Weighted Anderson clusters for a spin-(1, 1, ½) Heisenberg strip with three sites, two triangles and five squares per cell

Each cell n ∈ ℤ has spins aₙ, bₙ and cₙ of lengths 1, 1 and ½ (ħ = 1), and

H = Σₙ [aₙ·bₙ + aₙ·cₙ + cₙ·bₙ₊₁ + aₙ·aₙ₊₁ + bₙ·bₙ₊₁ + bₙ·aₙ₊₁ + cₙ·cₙ₊₁].

Bound the ground-state energy per cell, e, by sharing each coupling among its copies in a finite cluster, equally and then optimally.

Gaps come from the printed, rounded bounds.

If the translates of K add up to H, then e is at least K's lowest level. All bounds are verified and rounded outwards. On the consecutive sites a₁, b₁, c₁, a₂, b₂, c₂ (written a₁…c₂), equal shares give

K = (1/2) (a₁·b₁ + a₂·b₂ + a₁·c₁ + a₂·c₂) + c₁·b₂ + a₁·a₂ + b₁·b₂ + b₁·a₂ + c₁·c₂.

The lowest sectors of K begin at −5.341 for total spin 0 (9 multiplets), −5.134 for 1 (21), −3.782 for 2 (21) and −1.427 for 3 (13). So e ≥ −5.341.

The lowest multiplet has ⟨a₁·b₁⟩ = −0.76 and ⟨a₂·b₂⟩ = −0.52; ⟨a₁·c₁⟩ = −0.56 and ⟨a₂·c₂⟩ = −0.70. To first order, moving part of a positive coupling to a copy with a higher mean raises the level. Optimizing and rounding gives

K = 0.5 a₁·b₁ + 0.5 a₂·b₂ + a₁·c₁ + c₁·b₂ + a₁·a₂ + b₁·b₂ + b₁·a₂ + c₁·c₂.

The lowest sectors of K begin at −5.3003 for total spin 0, −5.254 for 1, −3.907 for 2 and −1.622 for 3. So e ≥ −5.301.

Matrix-product states of bond dimension χ give e ≤ −3.753 (χ = 2), −4.147 (χ = 4), −4.307 (χ = 8), −4.380 (χ = 16), −4.410 (χ = 32) and −4.417 (χ = 48). For 8 of the 13 clusters tried, picked by their results, the table has the lower bound with equal shares, that level's total spin, and the bound with optimized shares. A gap is the distance to −4.417 as a fraction of |e| ≈ 4.417.

cluster | spins | states | equal shares | total spin | gap | optimized | gap | time
a₁…c₂ | 6 | 324 | −5.341 | 0 | 21% | −5.301 | 20% | 0.05 s
a₁…a₃ | 7 | 972 | −5.254 | 1 | 19% | −4.953 | 12% | 0.1 s
b₁…c₃ | 8 | 1944 | −5.200 | ½ | 18% | −4.894 | 11% | 0.2 s
c₁…a₄ | 8 | 1944 | −5.200 | ½ | 18% | −4.894 | 11% | 0.3 s
a₁…b₃ | 8 | 2916 | −4.947 | 0 | 12% | −4.764 | 7.9% | 0.3 s
a₁…c₃ | 9 | 5832 | −4.886 | ½ | 11% | −4.683 | 6.0% | 0.6 s
a₁…a₄ | 10 | 17496 | −4.914 | ½ | 11% | −4.663 | 5.6% | 2 s
b₁…b₄ | 10 | 17496 | −4.914 | ½ | 11% | −4.663 | 5.6% | 2 s

So −4.663 ≤ e ≤ −4.417. The lower bound comes from the row b₁…b₄, whose shares are listed below.

On b₁…b₄, the rounded shares below, listed from left to right, prove e ≥ −4.663. At the optimum, some state of the lowest level gives all copies of a term one mean. The means are uncertified.

term | copies' means at equal shares | new shares | common mean at the optimum | trial state
aₙ·bₙ | −0.30, −0.67, −1.33 | 0.35, 0.57, 0.08 | −0.646 | −0.956
aₙ·cₙ | −0.64, −0.64 | 0.52, 0.48 | −0.652 | −0.655
cₙ·bₙ₊₁ | −0.71, −0.57, −0.68 | 0.26, 0.66, 0.08 | −0.649 | −0.655
aₙ·aₙ₊₁ | −1.21, −1.41 | 0.53, 0.47 | −1.193 | −1.137
bₙ·bₙ₊₁ | −0.95, −1.13, −1.11 | 0.24, 0.53, 0.23 | −1.173 | −1.137
bₙ·aₙ₊₁ | −0.97, −0.01, 0.45 | 0.1, 0.59, 0.31 | −0.055 | 0.396
cₙ·cₙ₊₁ | −0.30, −0.31 | 0.48, 0.52 | −0.294 | −0.273

With coupling J on cₙ·cₙ₊₁, the cluster a₁…c₂ has these rounded best shares. The upper bounds use χ ≤ 16.

J | equal-share bound | shares of aₙ·bₙ | aₙ·cₙ | e ≥ | e ≤
0.25 | −5.056 | 0.45, 0.55 | 0.75, 0.25 | −4.988 | −4.201
0.5 | −5.132 | 0.4, 0.6 | 0.8, 0.2 | −5.065 | −4.256
1.5 | −5.602 | 0.5, 0.5 | 1, 0 | −5.579 | −4.520
2 | −5.896 | 0.5, 0.5 | 1, 0 | −5.882 | −4.672